Ground-state bootstrap of a soft mode with three components

On the whole of ℝ³, with ħ = 1, H = ½(p_x² + p_y² + p_z²) + V and
  V = 3(x² + y² + z²) − (x² + y² + z²)² + 0.25(x² + y² + z²)³ − 3xyz.
Bound the ground energy E₀ on both sides.

Bounds, including derived ones, are rounded outwards (lower ones down, upper ones up). Widths and growth factors come from the printed numbers, and keep two significant digits.

Expanded, V = 0.25x⁶ + 0.75x⁴y² + 0.75x⁴z² + 0.75x²y⁴ + 1.5x²y²z² + 0.75x²z⁴ + 0.25y⁶ + 0.75y⁴z² + 0.75y²z⁴ + 0.25z⁶ − x⁴ − 2x²y² − 2x²z² − y⁴ − 2y²z² − z⁴ − 3xyz + 3x² + 3y² + 3z². The ground state is invariant under (y, z) → (−y, −z), (x, z) → (−x, −z), (y, z) → (z, y) and (x, y) → (y, x). The partial derivatives of V are
  V_x = 1.5x⁵ + 3x³y² + 3x³z² + 1.5xy⁴ + 3xy²z² + 1.5xz⁴ − 4x³ − 4xy² − 4xz² − 3yz + 6x
  V_y = 1.5x⁴y + 3x²y³ + 3x²yz² + 1.5y⁵ + 3y³z² + 1.5yz⁴ − 4x²y − 4y³ − 4yz² − 3xz + 6y
  V_z = 1.5x⁴z + 3x²y²z + 3x²z³ + 1.5y⁴z + 3y²z³ + 1.5z⁵ − 4x²z − 4y²z − 4z³ − 3xy + 6z
Stationarity, ⟨[H, O]⟩ = 0, gives
  O = xp_x: ⟨p_x²⟩ = 1.5⟨x⁶⟩ + 3⟨x⁴y²⟩ + 3⟨x⁴z²⟩ + 1.5⟨x²y⁴⟩ + 3⟨x²y²z²⟩ + 1.5⟨x²z⁴⟩ − 4⟨x⁴⟩ − 4⟨x²y²⟩ − 4⟨x²z²⟩ − 3⟨xyz⟩ + 6⟨x²⟩
So E₀ = ⟨ε⟩, with ε = x⁶ + 3x⁴y² + 3x⁴z² + 3x²y⁴ + 6x²y²z² + 3x²z⁴ + y⁶ + 3y⁴z² + 3y²z⁴ + z⁶ − 3x⁴ − 6x²y² − 6x²z² − 3y⁴ − 6y²z² − 3z⁴ − 7.5xyz + 6x² + 6y² + 6z².

Every state has ⟨O†O⟩ ≥ 0, and the ground state also has ⟨O†[H, O]⟩ ≥ 0, as O cannot lower its energy. For O = ∂_x + W, with a polynomial W, these are ⟨P⟩ ≥ 0 and ⟨N⟩ ≥ 0, where
  P = xV_x + W² − W_x, N = ½V_xx − 2WV_x + 0.5|∇W|², and likewise in the other variables.

From below:
  O = ∂_x + 2x − 0.57yz − 0.15x³ − 0.2xy² − 0.2xz²: P₁ = 1.5225x⁶ + 3.06x⁴y² + 3.06x⁴z² + 1.54x²y⁴ + 3.08x²y²z² + 1.54x²z⁴ + 0.171x³yz + 0.228xy³z + 0.228xyz³ − 4.6x⁴ − 4.8x²y² − 4.8x²z² + 0.3249y²z² − 5.28xyz + 10.45x² + 0.2y² + 0.2z² − 2
  O = ∂_y + 2y − 0.57xz − 0.2x²y − 0.15y³ − 0.2yz²: P₂ = 1.54x⁴y² + 3.06x²y⁴ + 3.08x²y²z² + 1.5225y⁶ + 3.06y⁴z² + 1.54y²z⁴ + 0.228x³yz + 0.171xy³z + 0.228xyz³ − 4.8x²y² + 0.3249x²z² − 4.6y⁴ − 4.8y²z² − 5.28xyz + 0.2x² + 10.45y² + 0.2z² − 2
  O = ∂_z + 2z − 0.57xy − 0.2x²z − 0.2y²z − 0.15z³: P₃ = 1.54x⁴z² + 3.08x²y²z² + 3.06x²z⁴ + 1.54y⁴z² + 3.06y²z⁴ + 1.5225z⁶ + 0.228x³yz + 0.228xy³z + 0.171xyz³ + 0.3249x²y² − 4.8x²z² − 4.8y²z² − 4.6z⁴ − 5.28xyz + 0.2x² + 0.2y² + 10.45z² − 2
  ε − 0.507P₁ − 0.507P₂ − 0.507P₃ = 0.2280925x⁶ + 0.6678x⁴y² + 0.6678x⁴z² + 0.6678x²y⁴ + 1.31532x²y²z² + 0.6678x²z⁴ + 0.2280925y⁶ + 0.6678y⁴z² + 0.6678y²z⁴ + 0.2280925z⁶ − 0.317889x³yz − 0.317889xy³z − 0.317889xyz³ − 0.6678x⁴ − 1.2975243x²y² − 1.2975243x²z² − 0.6678y⁴ − 1.2975243y²z² − 0.6678z⁴ + 0.53088xyz + 0.49905x² + 0.49905y² + 0.49905z² + 3.042
This equals 3.03 + Σ vᵀGv, where the positive pivots of G's Gaussian elimination show that it is a sum of squares:
  v = (xyz, 1), G = [0.04032, 0.01504; 0.01504, 0.012], pivots ≈ 0.040, 0.0064
  v = (xz², xy², x³, yz, x), G = [0.1944, 0.1891, 0.20125, −0.0794745, −0.30587215; 0.1891, 0.2302, 0.2188, −0.0765045, −0.32436215; 0.20125, 0.2188, 0.2280925, −0.0824345, −0.3339; −0.0794745, −0.0765045, −0.0824345, 0.0330757, 0.1252; −0.30587215, −0.32436215, −0.3339, 0.1252, 0.49905], pivots ≈ 0.19, 0.046, 0.0083, 5.3×10⁻⁴, 1.6×10⁻⁴
  v = (yz², y³, x²y, xz, y), G = [0.1944, 0.20125, 0.1891, −0.07947, −0.3058; 0.20125, 0.2280925, 0.2188, −0.08244, −0.3339; 0.1891, 0.2188, 0.2302, −0.07651, −0.3244; −0.07947, −0.08244, −0.07651, 0.03322, 0.1252; −0.3058, −0.3339, −0.3244, 0.1252, 0.49905], pivots ≈ 0.19, 0.020, 0.019, 6.8×10⁻⁴, 2.6×10⁻⁴
  v = (z³, y²z, x²z, z), G = [0.2280925, 0.2367, 0.2367, −0.3339; 0.2367, 0.2653, 0.2593, −0.3595; 0.2367, 0.2593, 0.2653, −0.3595; −0.3339, −0.3595, −0.3595, 0.49905], pivots ≈ 0.23, 0.020, 0.010, 1.2×10⁻⁴
Hence E₀ ≥ 3.03.

From above:
  O = ∂_x + 2.9x: N₄ = −8.7x⁶ − 17.4x⁴y² − 17.4x⁴z² − 8.7x²y⁴ − 17.4x²y²z² − 8.7x²z⁴ + 26.95x⁴ + 27.7x²y² + 27.7x²z² + 0.75y⁴ + 1.5y²z² + 0.75z⁴ + 17.4xyz − 40.8x² − 2y² − 2z² + 7.205
  O = ∂_y + 2.9y: N₅ = −8.7x⁴y² − 17.4x²y⁴ − 17.4x²y²z² − 8.7y⁶ − 17.4y⁴z² − 8.7y²z⁴ + 0.75x⁴ + 27.7x²y² + 1.5x²z² + 26.95y⁴ + 27.7y²z² + 0.75z⁴ + 17.4xyz − 2x² − 40.8y² − 2z² + 7.205
  O = ∂_z + 2.9z: N₆ = −8.7x⁴z² − 17.4x²y²z² − 17.4x²z⁴ − 8.7y⁴z² − 17.4y²z⁴ − 8.7z⁶ + 0.75x⁴ + 1.5x²y² + 27.7x²z² + 0.75y⁴ + 27.7y²z² + 26.95z⁴ + 17.4xyz − 2x² − 2y² − 40.8z² + 7.205
  −ε − 0.2N₄ − 0.2N₅ − 0.2N₆ = 0.74x⁶ + 2.22x⁴y² + 2.22x⁴z² + 2.22x²y⁴ + 4.44x²y²z² + 2.22x²z⁴ + 0.74y⁶ + 2.22y⁴z² + 2.22y²z⁴ + 0.74z⁶ − 2.69x⁴ − 5.38x²y² − 5.38x²z² − 2.69y⁴ − 5.38y²z² − 2.69z⁴ − 2.94xyz + 2.96x² + 2.96y² + 2.96z² − 4.323
This equals −4.9 + Σ vᵀGv:
  v = (xyz, 1), G = [1.754, −0.9643; −0.9643, 0.577], pivots ≈ 1.8, 0.047
  v = (xz², xy², x³, x), G = [1.0398, 0.5711, 0.59, −1.4995; 0.5711, 0.988, 0.641, −1.496; 0.59, 0.641, 0.74, −1.345; −1.4995, −1.496, −1.345, 2.96], pivots ≈ 1.0, 0.67, 0.26, 0.0033
  v = (yz², y³, x²y, xz, y), G = [0.938, 0.616, 0.2008, 0, −1.194; 0.616, 0.74, 0.616, 0, −1.345; 0.2008, 0.616, 0.938, 0, −1.194; 0, 0, 0, 0.619, −0.5057; −1.194, −1.345, −1.194, −0.5057, 2.96], pivots ≈ 0.94, 0.34, 0.20, 0.62, 0.0045
  v = (z³, y²z, x²z, z), G = [0.74, 0.641, 0.5901, −1.345; 0.641, 0.988, 0.5711, −1.496; 0.5901, 0.5711, 1.04, −1.5; −1.345, −1.496, −1.5, 2.96], pivots ≈ 0.74, 0.43, 0.56, 0.0028
Hence E₀ ≤ 4.9.

Give weight 1 to x, y and z and weight 3 to each momentum. Both conditions, for all O up to a total weight, and stationarity, for products of two such O, form a semidefinite program in the moments. Its least and greatest ⟨H⟩ bound E₀, and its duals are checked exactly. The width between the bounds is relative to the zero-point energy, E₀ − min V ≈ 3.20.

constraints | free moments | lower | upper | width | seconds
⟨V⟩ with position moments only | 8 | −0.0001 | none | — | 0.03
weight 3, without ⟨O†[H, O]⟩ ≥ 0 | 8 | 3.05 | none | — | 0.06
weight 3 (23 operators) | 11 | 3.05 | 4.24 | 0.37 | 0.09
weight 4 (47 operators) | 22 | 3.163 | 3.41 | 0.077 | 0.2
weight 5 (86 operators) | 38 | 3.19465 | 3.207 | 0.0039 | 0.5
weight 6 (150 operators) | 59 | 3.195496 | 3.19601 | 1.6×10⁻⁴ | 1
weight 7 (249 operators) | 92 | 3.19555746 | 3.1955644 | 2.2×10⁻⁶ | 4
weight 8 (393 operators) | 137 | 3.19555766 | 3.19555771 | 1.6×10⁻⁸ | 28

Trial states give E₀ ≤ 3.219 (Hartree product) and E₀ ≤ 3.19555769 (24 oscillator states a variable). The bootstrap's upper bound passes the first at weight 5.

With constraints left out at weight 5, each bound's distance from the opposite end of the best interval, [3.19555766, 3.19555769], grows by the factor in brackets:

restriction | lower | upper
momenta appear in no product | 3.1896 (×6.6) | 3.97 (×68)
no O above weight 3 mixes variables | 3.122 (×81) | 3.90 (×62)
no O above weight 3 mixes three variables | 3.1936 (×2.2) | 3.216 (×1.8)
⟨O†O⟩ only without momenta | 2.50 (×770) | 3.88 (×60)
⟨O†[H, O]⟩ ≥ 0 only to weight 4, stationarity kept | 3.1900 (×6.1) | 3.255 (×5.2)

The same constraints bound other means. The further columns are uncertified.

mean of | certified at weight 5 | a loose optimum at weight 3, without ⟨O†[H, O]⟩ ≥ 0 | Hartree product state
x² | [0.2500, 0.2531] | 0.29 | 0.24
x²y² | [0.0623, 0.0647] | 0.090 | 0.060
x⁴ | [0.1829, 0.1875] | 0.25 | 0.18
p_x² | [1.0090, 1.0156] | 0.89 | 1.02

O = x + 0.23yz − 0.02x³ has zero mean, ⟨O[H, O]⟩ ≤ 0.4986 and ⟨O²⟩ ≥ 0.2522, so E₁ − E₀ ≤ 1.978 (diagonalization gives 1.963). The variance of x is at least 0.25, so the dipole sum rule makes its polarizability at least 4 × 0.25² ≥ 0.250. The harmonic approximation min V + ½Σω, with min V ≈ 0 and ω ≈ 2.45, 2.45, 2.45, gives 3.675, which is provably too high.